A ring of 13 squares around 1/2 of a flux quantum

A · B · ·
C D E F ·
G ○ ○ H I
J K L M ·

A flux f = 1/2 threads the hole ○, and the lettered unit squares are field-free, with Neumann walls. Bound the lowest eigenvalue λ₁ of the continuum magnetic Laplacian.

Bounds, including those on the difference between two levels, are rounded outwards (lower ones down, upper ones up). Gaps and that difference come from the printed bounds.

For an upper bound, let ψ have constant modulus, and let its phase change only across the strips from the hole to the outside: D, G, K and L of length 1; BE and HI of length 2. They add like resistors, to Σ1/length = 5, so λ₁ ≤ π²/(13×5) ≤ 0.152.

From below, split ψ into its means on the squares and a remainder, which costs at least π². That gives 1/λ₁ ≤ 1/a + 1/π², where a is the lowest level of the squares' graph Laplacian, with the phase π on JK. Less 0.0652, that matrix has these Gaussian pivots:

square | neighbours | diagonal | pivot
A | C | 0.9348 | 0.935
B | E | 0.9348 | 0.935
C | A D G | 2.9348 | 1.865
D | C E | 1.9348 | 1.399
E | B D F | 2.9348 | 1.150
F | E H | 1.9348 | 1.065
G | C J | 1.9348 | 0.961
H | F I M | 2.9348 | 1.894
I | H | 0.9348 | 0.407
J | G K | 1.9348 | 0.766
K | J L | 1.9348 | 0.629
L | K M | 1.9348 | 0.344
M | H L | 1.9348 | 0.0013

All 13 are positive, so a > 0.0652 and λ₁ ≥ 0.0647. On Crouzeix–Raviart triangles of diameter h:

h | edges | Liu's bound | linear Ritz | gap/Ritz | time
1 | 91 | 0.0726 | 0.0907 | 20% | 10 ms
1/2 | 338 | 0.0770 | 0.0843 | 8.7% | 30 ms
1/4 | 1300 | 0.0790 | 0.0819 | 3.5% | 50 ms
1/8 | 5096 | 0.0798 | 0.0810 | 1.5% | 0.2 s

Given Liu's bound on a higher level, Lehmann–Goerisch with quartic elements encloses two.

f | graph bound | given | λ₁ | λ₂ | strips' bound
1/16 | 0.00117 | λ₃ ≥ 0.406 | 0.001487 to 0.001488 | 0.2970 to 0.2971 | π²/4160 ≤ 0.00238
1/8 | 0.00472 | λ₃ ≥ 0.437 | 0.005938 to 0.005939 | 0.2686 to 0.2687 | π²/1040 ≤ 0.00950
1/4 | 0.0186 | λ₃ ≥ 0.509 | 0.02357 to 0.02358 | 0.2056 to 0.2057 | π²/260 ≤ 0.0380
3/8 | 0.0413 | λ₃ ≥ 0.581 | 0.05205 to 0.05206 | 0.1477 to 0.1478 | 9π²/1040 ≤ 0.0855
7/16 | 0.0550 | λ₃ ≥ 0.61 | 0.06905 to 0.06906 | 0.1231 to 0.1232 | 49π²/4160 ≤ 0.117
1/2 | 0.0647 | λ₃ ≥ 0.624 | 0.08037 to 0.08038 | 0.1093 to 0.1094 | π²/65 ≤ 0.152

At f = 1/2 they avoid crossing by 0.0289 to 0.0291, and the lower quartic state has these probabilities, in percent and uncertified:

10.3    · 14.1    ·    ·
 8.4 10.9 12.7 12.0    ·
 4.0    ○    ○  9.0 10.1
 1.1  0.1  1.9  5.4    ·